A spin-7 Bose gas with collision energies 9, 1, 7, 0, 5, 1, 6, 7: bounds for all particle numbers

N bosons of spin f = 7 share one spatial mode, so each has 15 states. With n_F the number of pairs of total spin F = 0, 2, 4, 6, 8, 10, 12, 14,
H = 9 n₀ + n₂ + 7 n₄ + 5 n₈ + n₁₀ + 6 n₁₂ + 7 n₁₄.
Bound the ground-state energy E_N for every N, and the energy per pair e = lim 2E_N/N².

Bounds are rounded outwards (lower ones down, upper ones up), and the certificate's constant and x_F terms down. Gaps and percentages come from the printed numbers, and pair fractions are rounded to sum to 1.

The energy per pair is linear in the fractions x_F of pairs with each F, and any condensate bounds it from above. In one Zeeman state the x_F are squared Clebsch–Gordan coefficients, and the energies are about 7 for |7⟩, 6.519 for |6⟩, 4.683 for |5⟩, 5.176 for |4⟩, 4.159 for |3⟩, 5.012 for |2⟩, 4.462 for |1⟩ and 4.902 for |0⟩. The lowest has x = (0, 0, 0, 70/323, 440/3059, 5346/37145, 14300/82593, 1001/3105). Among all superpositions of two Zeeman states, the following have the two lowest interior minima. The state √p |5⟩ + √(1 − p) |−4⟩ has at most 4.6828 p² + 5.1759 (1 − p)² + 3.1772 p(1 − p), which is at most 3.250 at p = 0.537. The state √p |5⟩ + √(1 − p) |−3⟩ has at most 4.6828 p² + 4.1587 (1 − p)² + 5.2321 p(1 − p), which is at most 3.500 at p = 0.427. Varying all 15 amplitudes gives e ≤ 3.193, with x ≈ (<10⁻⁵, 0.13265, 0.00478, 0.10173, 0.08740, 0.32961, 0.14663, 0.19720).

For k = 1, …, 14, the rank-k multipole's square, N + 2 Σ R_k(F) n_F with the 6j symbol R_k(F) = 15{7 7 F; 7 7 k}, isn't negative. So G_k = Σ R_k(F) x_F ≥ −1/(N − 1), which tends to 0. Minimizing over the x_F under such conditions bounds e from below. Start from e ≥ 0 at x₆ = 1, and each time impose the violated one that gains most. Only the closest runners-up are named, and bounds come from the unrounded minima.
1. G₁ = (−56 x₀ − 53 x₂ − 46 x₄ − 35 x₆ − 20 x₈ − x₁₀ + 22 x₁₂ + 49 x₁₄)/56 is −5/8 there. Imposing G₁ ≥ 0 gives e ≥ 1.120, at x₁₀ = 49/50 and x₁₄ = 1/50. In its place, G₇ (which was −0.36) would give 0.729, G₁₀ (which was −0.33) would give 0.558 and G₄ (which was −0.43) would give 0.458.
2. G₇ = (−8398 x₀ + 1121 x₂ + 2297 x₄ − 3027 x₆ + 2193 x₈ − 1531 x₁₀ + 2977 x₁₂ + 169 x₁₄)/8398 is −0.178 there. Imposing G₇ ≥ 0 gives e ≥ 2.392, at x₂ ≈ 0.104, x₁₀ ≈ 0.618 and x₁₂ ≈ 0.278. In its place, G₆ (which was −0.33) would give 2.390 and G₂ (which was −0.48) would give 2.194.
3. G₂ = (12376 x₀ + 10423 x₂ + 6286 x₄ + 973 x₆ − 3932 x₈ − 6269 x₁₀ − 3302 x₁₂ + 8281 x₁₄)/12376 is −0.300 there. Imposing G₂ ≥ 0 gives e ≥ 2.758, at x₂ ≈ 0.206, x₁₀ ≈ 0.475, x₁₂ ≈ 0.157 and x₁₄ ≈ 0.162. In its place, G₃ (which was −0.20) would give 2.699.
4. G₃ = (−18564 x₀ − 12867 x₂ − 2549 x₄ + 6405 x₆ + 7890 x₈ + 81 x₁₀ − 8567 x₁₂ + 8281 x₁₄)/18564 is −0.141 there. Imposing G₃ ≥ 0 gives e ≥ 3.049, at x₂ ≈ 0.166, x₈ ≈ 0.119, x₁₀ ≈ 0.442, x₁₂ ≈ 0.065 and x₁₄ ≈ 0.208. In its place, G₆ (which was −0.070) would give 2.907.
5. G₆ = (369512 x₀ + 29051 x₂ − 159158 x₄ + 70665 x₆ + 62700 x₈ − 123101 x₁₀ + 147862 x₁₂ + 20449 x₁₄)/369512 is −0.076 there. Imposing G₆ ≥ 0 gives e ≥ 3.143, at x₂ ≈ 0.130, x₆ ≈ 0.098, x₈ ≈ 0.092, x₁₀ ≈ 0.343, x₁₂ ≈ 0.149 and x₁₄ ≈ 0.188. In its place, G₅ (which was −0.028) would give 3.104.
All 14 now hold. As Σ x_F = 1,
9 x₀ + x₂ + 7 x₄ + 5 x₈ + x₁₀ + 6 x₁₂ + 7 x₁₄ ≥ 3.143 + 2.507 G₁ + 7.216 G₇ + 0.7557 G₂ + 2.116 G₃ + 1.229 G₆ + 15.7113 x₀ + 4.3786 x₄,
so for every N, 3.143 N(N − 1) − 13.8237 N ≤ 2E_N ≤ 3.193 N(N − 1). This certificate is rounded.

Unrounded, the best condensate has, for k ≤ 8, G₁ ≈ 0, G₂ ≈ 0.020, G₃ ≈ 0.0014, G₄ ≈ 0.18, G₅ ≈ 0.023, G₆ ≈ 0.0024, G₇ ≈ 0.0010, G₈ ≈ 0.055. With its energy rounded up to 3.193, the excess of 0.05 over 3.143 comes from the certificate's terms (multiplier times value in the unrounded state), led by 4.3786·0.00478 for x₄ (42%), 0.7557·0.0202 for G₂ (31%), 7.216·0.00102 for G₇ (15%), 1.229·0.00244 for G₆ (6%) and 2.116·0.00138 for G₃ (6%).

Any q of the bosons have at least the q-particle ground energy, so that energy per pair also bounds e. It can be taken for the plain H, or after subtracting the best multiples of the G_k.
q | levels | e ≥, plain | e ≥, with G_k | gap | time
2 | 8 | 0.000 | 3.143 | 3.9% | 3 ms
3 | 32 | 1.170 | 3.143 | 3.9% | 0.2 s
4 | 126 | 1.463 | 3.143 | 3.9% | 0.5 s
Gaps are shares of 67/15 − 3.193, the gain over the mean pair energy. So 3.143 ≤ e ≤ 3.193. With the energy capped at that upper bound, the linear program proves that the optimal condensate has x₀ ≤ 0.004 and a spin per boson, √(56 G₁), of at most 1.06.

At finite N, the bounds on E_N are:
N | ≥ (same certificate) | ≥ (linear program at this N) | ≤ (diagonalization) | ≤ (condensate)
4 | −8.8 | 2.8 | 8.8 | 19.2
5 | −3.2 | 6.9 | 20.8 | 32.0
6 | 5.6 | 15.3 | 34.4 | 47.9
8 | 32.7 | 41.3 | 70.9 | 89.5